The dipole moment μ_z of borepin from density matrices under an energy cap

Borepin, C₆H₇B, is the planar ring BH–CH–CH–CH–CH–CH–CH, numbered 1 to 7 in that order. The ring atoms lie on a circle in the yz plane, with z pointing from its centre to B1 and numbers increasing from +z towards +y, and outside bonds are radial. Its bonds, and their symmetric copies, are B1–C2 = 1.53, C2–C3 = 1.38, C3–C4 = 1.42, C4–C5 = 1.38, B–H = 1.19 and C–H = 1.09 Å. Ĥ is the Coulomb Hamiltonian of 6 π electrons (42 more are frozen) in 7 orbitals: π₁² π₂² π₃² of Hartree–Fock (RHF) in cc-pVDZ, and the 4 virtual π combinations closest to the STO-3G space. Its rounded integrals define a finite-basis problem, not the continuum one. Energies are in mEh, with totals counted from E(RHF) = −255.954 Eh. The Fock levels are π₁ −479 (25% each on C4 and C5), π₂ −373 (28% each on C3 and C6), π₃ −315, π₄ 151 (25% each on C2 and C7), π₅ 170 (42% on B1), π₆ 417 (25% each on C4 and C5) and π₇ 442 (41% on B1). Percentages are uncertified weights of orbitals on atoms and, below, of vectors in excitations i → a of the RHF determinant (only the largest are listed).

ψ is the lowest of 254 ¹A₁ states (in C₂v), and A is the dipole moment μ_z, Σqz over all charges q, about the centre of nuclear charge (in D). Operators are projected on these states. Enclose ⟨A⟩ in ψ by semidefinite programs over the 353 elements of the one- and two-electron density matrices, given the electron number N, the spin S and an upper bound U on the energy. Bounds are rounded outwards. Widths are taken from the printed bounds; other table entries, intermediate steps and diagnostics use unrounded values.

The one-electron matrix of A has the rounded eigenvalues −8.31, −4.89, −4.83, 1.54, 1.55, 6.87, 6.9, and the frozen electrons add −6.67. Filling the unrounded ones from either end with 3 pairs gives A₋ = −42.8 ≤ A ≤ A₊ = 24. Shell by shell, RHF gives −6.665 (frozen electrons) + 2×2.891 (π₁) − 2×0.254 (π₂) − 2×0.349 (π₃) ≈ −2.09. Every state has ⟨O†O⟩ ≥ 0 for O ~ aa (D), a†a† (Q) and a†a (G), and ⟨O†O + OO†⟩ ≥ 0 for aaa (T1) and a†aa (T2). For O ~ a†a that keep its spin and spatial symmetry, the eigenstate ψ also obeys 9 Brillouin equations ⟨[Ĥ, O]⟩ = 0 (B) and, being the lowest, stability, ⟨[O†, [Ĥ, O]]⟩ ≥ 0 (St). So ⟨A⟩ lies between the extremes of A over all density matrices that pass these tests and have ⟨Ĥ⟩ ≤ U; no gap is needed. With U = −72.84, from full CI, verified dual solutions give these intervals, whose widths are in units of 0.203, the distance from RHF's −2.090 to the uncertified true −1.887:
conditions | largest block | seconds | energy ≥ | ⟨A⟩ | width
D and occupations ≤ 2 | 16 | 0.46 | −1024 | [−25.9, 20.8] | 230
DQ | 16 | 0.61 | −350 | [−14.5, 5.0] | 96
DQG | 25 | 1.1 | −82.4 | [−4.1, 0.1] | 21
DQG + B | 25 | 1.1 | −82.4 | [−3.0, −1.2] | 8.9
DQG + T1 + T2 | 172 | 24 | −73.22 | [−2.30, −1.49] | 4.0
DQG + T1 + T2 + B | 172 | 27 | −73.22 | [−2.05, −1.75] | 1.5

B removes 57% of the DQG width. It cannot raise the energy bound, since the relaxed set is closed under orbital rotations. T1 and T2 take the distance from that bound to U from 9.56 to 0.38, for which a square-root law predicts a width of 4.2×√(0.38/9.56) ≈ 0.84; it is 0.81. Keeping occupations between 0 and 2, DQG + B gives [−4.0, −0.8] without D, [−3.1, −1.0] without Q and [−13.8, 3.5] without G.

On states of this N and S, with the squares O†O sorted by O's spin, the DQG certificates read, with rounded multipliers, A + 4.1 ⪰ 0.111(U − Ĥ) + squares, whose mean in ψ includes 48% from singlet G, 21% from triplet G and 20% from singlet D; and 0.1 − A ⪰ 0.104(U − Ĥ) + squares, whose mean in ψ includes 49% from singlet G, 22% from triplet G and 14% from singlet D. DQG's extreme one-electron density matrices (uncertified) differ most in:
element | of A | at the minimum | in ψ | at the maximum
π₃–π₅ | 3.98 | −0.155 | 0.031 | 0.149
π₂–π₄ | 3.68 | −0.081 | −0.014 | 0.104
π₁–π₃ | 4.61 | −0.011 | −0.004 | 0.004
π₃ | −0.35 | 1.890 | 1.907 | 1.876
The minimum has |⟨[Ĥ, O]⟩| = 140 for the rotation of π₃ into π₅, and a violated doublet T2 condition, led by a†(π₄) a(π₆) a(π₂). The maximum has |⟨[Ĥ, O]⟩| = 130 for the rotation of π₃ into π₅, and a violated doublet T2 condition, led by a†(π₂) a(π₁) a(π₅).

Looser caps give these intervals, beside the extremes over genuine states under the same cap:
cap U | all ¹A₁ states (uncertified) | DQG | DQG + B | DQG + B + St
none | – | [−42.8, 24.0] | [−40.9, 21.4] | [−22.6, 11.2]
0 (RHF) | [−7.8, 3.5] | [−8.4, 3.8] | [−5.4, 0.4] | [−5.4, 0.4]
−68.3 (CISD) | [−3.3, −0.5] | [−4.6, 0.5] | [−3.2, −1.0] | [−3.2, −1.0]
−72.84 (full CI) | [−1.94, −1.83] | [−4.1, 0.1] | [−3.0, −1.2] | [−3.0, −1.2]

Under the RHF and CISD caps, DQG + B gives a narrower interval than perfect knowledge of which density matrices belong to states would. With no cap, B and St leave 51% of DQG's interval, and B alone 93%. The RHF value, −2.09, is first excluded by DQG + T1 + T2 + B, and that proves that correlation in this space raises ⟨A⟩ by 0.03 to 0.34 D. ⟨A⟩ is negative, as DQG + B is the first to prove.